Delsarte–Yudin bounds for 200 particles on the sphere S²⁰ with the Coulomb repulsion 1/r

N = 200 classical particles lie on the unit sphere in ℝ²¹, and r is the chord between two. The energy E sums 1/r over all 19900 pairs, and E₀ is its minimum.

Bounds are rounded outwards (lower ones down, upper ones up). Gaps come from the printed bounds, and shares of the gap are rounded so that they add up.

With t = x·y = 1 − r²/2, a pair has f(t) = 1/(2 − 2t)^(1/2). The zonal polynomials of S²⁰ are P₁ = t, P₂ = (21t² − 1)/20, P₃ = (23t³ − 3t)/20, P₄ = (575t⁴ − 138t² + 3)/440, … By the addition theorem, each structure factor S_k = 1 + (1/100) Σ_pairs P_k(t) is a sum of squares. For h = Σ c_k P_k,
E = 20000 c₀ − 100 h(1) + Σ_pairs (f − h) + 100 Σ_(k≥1) c_k S_k,
so E₀ ≥ 20000 c₀ − 100 h(1) if h ≤ f and c₁, c₂, … ≥ 0.

Where should h touch f? The uniform moments are ⟨t^j⟩ = 0, 1/21, 0, 1/161, … If S₁ to S_m vanished, a particle's 199 partners would have Σ t^j = 200⟨t^j⟩ − 1 = −1, 179/21, −1, 39/161, … up to j = m. Rule m, the Gauss or Radau quadrature for these sums, puts w partners at each root t of a polynomial. As f's derivatives are nonnegative, its Hermite interpolant there is an h ≤ f. Each has c_k ≥ 0, and proves E₀ ≥ 100 Σ w f. The last column is the rule's own 1 + Σ w P_(m+1)(t), which no real configuration can make negative. All entries are calculated from the unrounded t and w.
m | polynomial | t (w) | f(t) | lower bound | S_(m+1)
1 | 199t + 1 | −0.005 (199) | 0.7053 | 14036 | −8.9
2 | (t + 1)(2079t − 79) | −1 (8.25), 0.038 (190.75) | 0.5000, 0.7209 | 14164.4 | −8.3
3 | 1869t² + 210t − 79 | −0.269 (75.62), 0.157 (123.38) | 0.6276, 0.7701 | 14247.87 | 0.30
At m = 4 the rule needs w = −0.34 at t = −1. Rule 3 has S₅ = 1.4, S₆ = 1.2, S₇ = 0.87, S₈ = 0.94, S₉ = 1.0, and nothing negative up to k = 16, so by duality those degrees add nothing.

For an explicit h of degree 3, round the nodes to −0.25, −0.25, 0.15, 0.15 (doubled where h is tangent). Calculated unrounded and shown to 6 decimals, f's divided differences are
order 0: 0.632456, 0.632456, 0.766965, 0.766965
order 1: 0.252982, 0.336274, 0.451156
order 2: 0.208229, 0.287206
order 3: 0.197443
h = 0.632456 + 0.252982(t + 0.25) + 0.208229(t + 0.25)² + 0.197443(t + 0.25)²(t − 0.15)
= 0.706864 + 0.354628t + 0.277333t² + 0.197443t³
= 0.720071 + 0.380382 P₁ + 0.264127 P₂ + 0.171689 P₃.
Here f − h = (t + 0.25)²(t − 0.15)² f⁽⁴⁾(ξ)/24 ≥ 0, h(1) = 1.536269 and E₀ ≥ 14247.7.

The best of 33 numerical descents has, numerically, 200 inequivalent sites, with t from −0.49 to 0.303. Its verified energy gives 14247.87 ≤ E₀ ≤ 14251.31. Random positions average 14351.8, so the correlation energy (the amount that the upper bound saves) is 100.5. Relative to the correlation energy, the gap is 214% at degree 1, 86% at 2 and 3.4% at 3.

Of the remaining gap of 3.44, Σ (f − h) supplies 96.7% (all shares are uncertified, and from unrounded values). Here the trial's pairs are assigned to the relaxed optimum's nearest shell in t:
r | partners, relaxed | partners, trial | share of gap
1.298 | 123 | 124.51 | 57.9%
1.593 | 75.6 | 74.49 | 38.8%
The S_k supply 3.3%. Forbidding P_k at degree 3 adds the last column to the relative gap. A 0 means zero within the solvers' tolerance.
k | c_k | relaxed S_k | trial S_k | share of gap | loss
1 | 0.380 | 0 | 9.2×10⁻¹⁰ | under 0.1% | 2200%
2 | 0.265 | 0 | 0.00013 | 0.1% | 211%
3 | 0.169 | 0 | 0.0064 | 3.2% | 83%

No slack term can exceed the gap, so a ground state has every r ≥ 0.19 (by interval bounds on the last f − h; the trial's least is 1.180) and S₁ ≤ 3.44/(100c₁) ≤ 0.091, or |Σx| ≤ 4.3.